Relaxation rate of a facilitated spin chain

In equilibrium the sites of an infinite chain independently hold 0 or 1, with probabilities 1/4 and 3/4. Site i is redrawn at rate 1 if at least one of the sets {i − 2, i + 1}, {i − 1, i + 1} and {i + 1, i + 2} holds only 1's, and is frozen otherwise. Bound the generator's gap Δ.

All bounds are rounded outwards (lower ones down, upper ones up). The percentage width comes from the printed bounds, as does the percentage after “at least”, which is rounded down.

Minus the generator is H = Σhᵢ, where hᵢ = g(1 − average over site i), and the rate g depends on the context, which is written with a dot for that site. A site with 11 on its right is always mobile, so that string can spread to free any site, and only constants are invariant.

On 2 free sites (in parentheses) between fixed ones, the nonzero blocks of H are
00(00,01,10,11)11 (and 5 more with this spectrum): [[3,−3,0,0], [−1,4,0,−3], [0,0,3,−3], [0,−1,−1,2]]/4, eigenvalues 0, 1/2, 1, 3/2
00(01,10,11)10 (and 1 more with this spectrum): [[3,0,−3], [0,3,−3], [−1,−1,2]]/4, eigenvalues 0, 3/4, 5/4
01(01,11)00 (and 5 more with this spectrum): [[3,−3], [−1,1]]/4, eigenvalues 0, 1

On 3 free sites, the slowest blocks of H are
00(000,001,010,011,100,101,110,111)11: [[3,−3,0,0,0,0,0,0], [−1,4,0,−3,0,0,0,0], [0,0,3,−3,0,0,0,0], [0,−1,−1,5,0,0,0,−3], [0,0,0,0,3,−3,0,0], [0,0,0,0,−1,4,0,−3], [0,0,0,0,0,0,3,−3], [0,0,0,−1,0,−1,−1,3]]/4, characteristic polynomial x(2x − 1)(x − 1)(2x − 3)(8x² − 12x + 3)(8x² − 20x + 9), eigenvalues 0, (3 − √3)/4, 1/2, (5 − √7)/4, 1, …
01(000,001,010,011,100,101,110,111)11 (and 2 more with this spectrum): [[3,−3,0,0,0,0,0,0], [−1,4,0,−3,0,0,0,0], [0,0,6,−3,0,0,−3,0], [0,−1,−1,5,0,0,0,−3], [0,0,0,0,3,−3,0,0], [0,0,0,0,−1,4,0,−3], [0,0,−1,0,0,0,4,−3], [0,0,0,−1,0,−1,−1,3]]/4, characteristic polynomial x(2x − 1)(x − 1)²(2x − 3)²(4x² − 10x + 3), eigenvalues 0, (5 − √13)/4, 1/2, 1 (×2), 3/2 (×2), …

Upper bounds. A test function Σₓe^(ikx)uₓ gives Δ ≤ f/S, its Dirichlet form over its variance, per site. Below, [w] is 1 where the string w occurs and 0 elsewhere. For u = [000000] at k = 0, f sums probability × rate × |change|² over one direction of each move that contributes: 00000(1→0)11 27/65536 × 1/4 × 1. S is the Fourier sum of the covariances at all distances, and both come from unrounded values. The best few distinct bounds from each length of string, with k the best multiple of π/2 or π/3 for each u:
u | mean | covariance at distance 0, 1, … | k | S | f | Δ ≤
[0] | 1/4 | 3/16 | 0 | 3/16 | 567/4096 | 189/256
[00] | 1/16 | 15/256, 3/256 | 0 | 21/256 | 135/4096 | 45/112
[10] | 3/16 | 39/256, −9/256 | π | 57/256 | 27/256 | 9/19
[000] | 1/64 | 63/4096, 15/4096, 3/4096 | 0 | 99/4096 | 27/4096 | 3/11
[100] | 3/64 | 183/4096, −9/4096, −9/4096 | π/2 | 201/4096 | 27/1024 | 36/67
[0000] | 1/256 | 255/65536, 63/65536, 15/65536, 3/65536 | 0 | 417/65536 | 27/16384 | 36/139
[00000] | 1/1024 | 0.000976, 0.000243, 0.0000601, 0.0000143, … | 0 | 1695/1048576 | 27/65536 | 144/565
[000000] | 1/4096 | 0.000244, 0.0000610, 0.0000152, 3.76×10⁻⁶, … | 0 | 6813/16777216 | 27/262144 | 192/757
Optimizing u on 2, 3, 7, 9 sites (2, 4, 64, 256 parameters, 0.3 s) gives Δ ≤ 0.399, 0.254, 0.149, 0.136 at k = 0.

Lower bounds. Let εₘ be the least nonzero level of m consecutive terms with the worst fixed boundary. Terms more than 2 apart commute, so their products are ≥ 0, and ‖h‖ ≤ 1. Squaring the block and adding its translates, as Knabe did, then gives Δ ≥ (mεₘ − 2²)/(m − 2), which no length below makes positive. More flexibly, a semidefinite program makes Σᵢⱼhᵢhⱼ/(m − |i − j|) − γΣhᵢ/m + Y⊗1 − 1⊗Y ≥ 0 on the block, where Y acts on the excited states of m − 1 terms, within each class of strings that they connect. Over all translates Y cancels and only distant products are missing, so H² ≥ γH and Δ ≥ γ.
m | largest matrix | εₘ ≥ | that boundary | unknowns in Y | γ | seconds
3 | 8 | 0.3169 | 00…11 | 48 | fails (≈ −0.046) | 0.03
4 | 16 | 0.2365 | 00…11 | 238 | 0.0855 | 0.1
5 | 32 | 0.1955 | 00…11 | 1054 | 0.101 | 0.6
6 | 64 | 0.1715 | 00…11 | 4437 | 0.104 | 16
7 | 128 | 0.1566 | 00…11 | – | not run | 0.07
8 | 256 | 0.1466 | 00…11 | – | not run | 0.3

What mattered at m = 5. Each version of that inequality is limited by a worst block state (uncertified), whose products at distance 0, 1, … add up to about the best γ, in units of its energy. With Y = 0 it has 17, 31, 26, 16, 10% of its energy on successive terms, whereas Y forces equal shares.
version | % of its energy in the leading contexts | products by distance | γ
Y = 0 | 00·11: 72, 01·11: 18, 10·11: 5, 11·11: 4, the rest: 1 | 1.000, −0.564, −0.596, 0.053, 0.002 | none
no products beyond distance 2 | 00·11: 68, 01·11: 10, 11·11: 9, 10·11: 8, the rest: 5 | 1.0000, −0.6441, −0.3508 | 0.00515
full | 00·11: 73, 01·11: 11, 10·11: 9, 11·11: 3, the rest: 4 | 1.000, −0.635, −0.312, 0.043, 0.005 | 0.101

So 0.104 ≤ Δ ≤ 0.136, a width of 24% of the upper bound. The level ε₈ exceeds Δ by at least 7.7%.